Error bounds on the kinetic energy of H₂BCN

H₂BCN is planar (yz), with B–C–N in that order along the twofold axis z. It has B–H = 1.20 Å, B–C = 1.53 Å, C–N = 1.16 Å and ∠HBC = 119°. Ĥ is the Coulomb Hamiltonian of 8 electrons (12 more are frozen) in 9 orbitals: 1b₂² 7a₁² 1b₁² 2b₂² of Hartree–Fock (RHF) in cc-pVDZ, and the lowest 5 of the 7 virtual combinations closest to the STO-3G space. Its rounded integrals define a finite-basis problem, not the continuum one. Energies are in mEh, with totals counted from E(RHF) = −118.152 Eh. The Fock levels are 1b₂ −563 (40% on B), 7a₁ −561 (64% on N), 1b₁ −487 (50% on C), 2b₂ −469 (48% on N), 2b₁ 110 (74% on B), 3b₂ 286 (49% on C), 3b₁ 383 (45% on C), 8a₁ 545 (50% on B) and 9a₁ 606 (53% on B). Percentages are uncertified weights of orbitals on sets of like atoms and, below, of vectors in excitations i → a of the RHF determinant (only the largest are listed).

ψ is the lowest of 1386 ¹A₁ states (in C₂v), and A is the kinetic energy, ½Σp² over the 8 active electrons (in Eh). Operators are projected on these states. Enclose ⟨A⟩ in ψ from the means E, a and standard deviations σ, Δ of Ĥ, A in trial states φ: the normalized Møller–Plesset wavefunctions through a given order. A sharp floor under the second level may be used. Bounds are rounded outwards. Widths are taken from the printed bounds; other table entries, intermediate steps and diagnostics use unrounded values.

As an exception, ratios quoted in the text come from the printed numbers. Bounds on sin θ are rounded up, and the worst-case cos θ down.

The one-electron matrix of A has the rounded eigenvalues 0.71, 1, 1.26, 1.45, 1.61, 1.92, 2.37, 2.54, 2.86. Filling the unrounded ones from either end with 4 pairs gives A₋ = 8.8 ≤ A ≤ A₊ = 19.4. Shell by shell, RHF gives 2×0.805 (1b₂) + 2×1.674 (7a₁) + 2×1.268 (1b₁) + 2×1.284 (2b₂) ≈ 10.06. The determinant's Δ² = 2×0.327² (2b₂ → 3b₂) + 2×0.310² (1b₁ → 2b₁) + 2×0.245² (7a₁ → 8a₁) + 2×0.153² (1b₁ → 3b₁) + 2×0.0905² (1b₂ → 3b₂) ≈ 0.77², and its σ² = 333² is 22% 1b₁ 2b₂ → 3b₂ 3b₁, 13% 1b₁ 2b₂ → 2b₁ 3b₂ and 11% 2b₂² → 3b₂². The second ¹A₁ level (71% 1b₁ → 2b₁), rounded down, is β = 256. A verified Cholesky factorization of Ĥ − β plus a rank-one term proves that only ψ lies below it (this step needs the whole matrix, and is not timed below).

Write ψ = φ cos θ + χ sin θ, with χ ⊥ φ. Any admixture of levels above β adds to the spread of φ's energy, so (Temple, Eckart) tan θ ≤ σ/(β − E), which for order 1 is 97.22/(256 + 76.7): at worst, sin θ = 0.281 and cos θ = 0.9597. If B ⪰ 0 has mean b in φ, Cauchy–Schwarz gives ⟨B⟩ ≥ ⟨ψ|B|φ⟩²/b ≥ (b cos θ − Δ sin θ)²/b for a positive bracket (Weinhold). Here a = 10.14 and Δ = 0.7495. For B = A − 8.8 the bracket is 1.34×0.9597 − 0.7495×0.281 = 1.08, so ⟨A⟩ ≥ 8.8 + 1.08²/1.34 ≈ 9.6. For B = 19.4 − A the bracket is 9.26×0.9597 − 0.7495×0.281 = 8.68, so ⟨A⟩ ≤ 19.4 − 8.68²/9.26 ≈ 11.3.

The same steps for each trial state, with the milliseconds taken to find it, give:
φ | dimension | ms | E | σ | a | Δ | sin θ ≤ | lower | upper
RHF | 1 | <0.1 | 0.0 | 333 | 10.06 | 0.767 | 0.794 | A₋ | 16.7
order 1 | 68 | 2 | −76.7 | 97.2 | 10.14 | 0.750 | 0.281 | 9.6 | 11.3
order 2 | 726 | 3 | −82.2 | 44.7 | 10.16 | 0.778 | 0.131 | 9.94 | 10.53
order 3 | 1339 | 5 | −83.4 | 19.6 | 10.17 | 0.784 | 0.0576 | 10.07 | 10.30
order 4 | 1386 | 7 | −83.6 | 9.13 | 10.177 | 0.790 | 0.0269 | 10.133 | 10.226
order 6 | 1386 | 11 | −83.7 | 2.29 | 10.180 | 0.794 | 0.00676 | 10.169 | 10.192
order 8 | 1386 | 14 | −83.7 | 0.611 | 10.1813 | 0.795 | 0.00180 | 10.1784 | 10.1842

The RHF value, 10.06083, is first excluded by order 3, and order 8 proves that correlation in this space raises ⟨A⟩ by 0.1175 to 0.1234 Eh. The width at order 8 is 4.8% of 0.121, the distance from RHF's 10.061 to the uncertified true 10.182.

Diagonalization (uncertified) gives E₀ = −83.71 and ⟨A⟩ = 10.18152, and locates the slack. For some of the trial states, the table compares the bound on sin θ that an exact E₀ would allow with the true value, and then shows what the error χ is made of and how much it changes ⟨A⟩:
φ | E − E₀ | Eckart's √((E − E₀)/(β − E₀)) | true sin θ | χ | cosine of χ and (A − a)φ | linear term, sin 2θ ⟨χ, Aφ⟩ | ⟨A⟩ − a
order 1 | 7.0 | 0.15 | 0.085 | 54% doubles | 0.17 | 0.021 | 0.037
order 2 | 1.5 | 0.068 | 0.042 | 53% doubles | 0.25 | 0.016 | 0.020
order 3 | 0.33 | 0.032 | 0.020 | 65% doubles | 0.25 | 0.0079 | 0.0087
order 4 | 0.080 | 0.016 | 0.010 | 76% doubles | 0.29 | 0.0047 | 0.0049
order 6 | 0.0053 | 0.0040 | 0.0027 | 86% doubles | 0.24 | 0.0010 | 0.0011

At order 2, the bound on sin θ is 3.1 times the truth: it allows for an error only 340 above E₀, while the root-mean-square excitation is 1080. For order 2, (A − a)φ is 54% singles and χ mainly doubles, and taking the two as parallel overstates the linear term 4.0-fold.

With order 8's sin θ ≤ 0.00180, other observables are bounded too:
observable | range | RHF | a | Δ | lower | upper
electron repulsion, Σ1/r_ij over pairs of the 8 active electrons (in Eh) | [8.5, 14.04] | 9.7489 | 9.6122 | 0.451 | 9.6106 | 9.6139
quadrupole moment Θ_xx, ½Σq(3x² − r²) over all charges q, about the centre of nuclear charge (in ea₀²) | [−18.9, 20.6] | 2.13 | 2.226 | 3.32 | 2.214 | 2.239

Varying C–N, with new orbitals, order 8 gives:
C–N | β − E | σ | sin θ ≤ | range | a | Δ | lower | upper
1.00 Å | 416 | 0.487 | 0.00117 | [9.1, 19.8] | 10.8680 | 0.732 | 10.8662 | 10.8698
1.16 Å | 340 | 0.611 | 0.00180 | [8.8, 19.4] | 10.1813 | 0.795 | 10.1784 | 10.1842
1.40 Å | 245 | 2.06 | 0.00843 | [8.6, 19] | 9.788 | 0.860 | 9.773 | 9.804
1.60 Å | 173 | 20.7 | 0.119 | [8.59, 18.39] | 9.80 | 0.888 | 9.58 | 10.14
1.90 Å | 64 | 88.2 | 0.808 | [8.57, 17.43] | 9.80 | 0.836 | A₋ | 15.52

So ⟨A⟩ falls at each step up to 1.40 Å.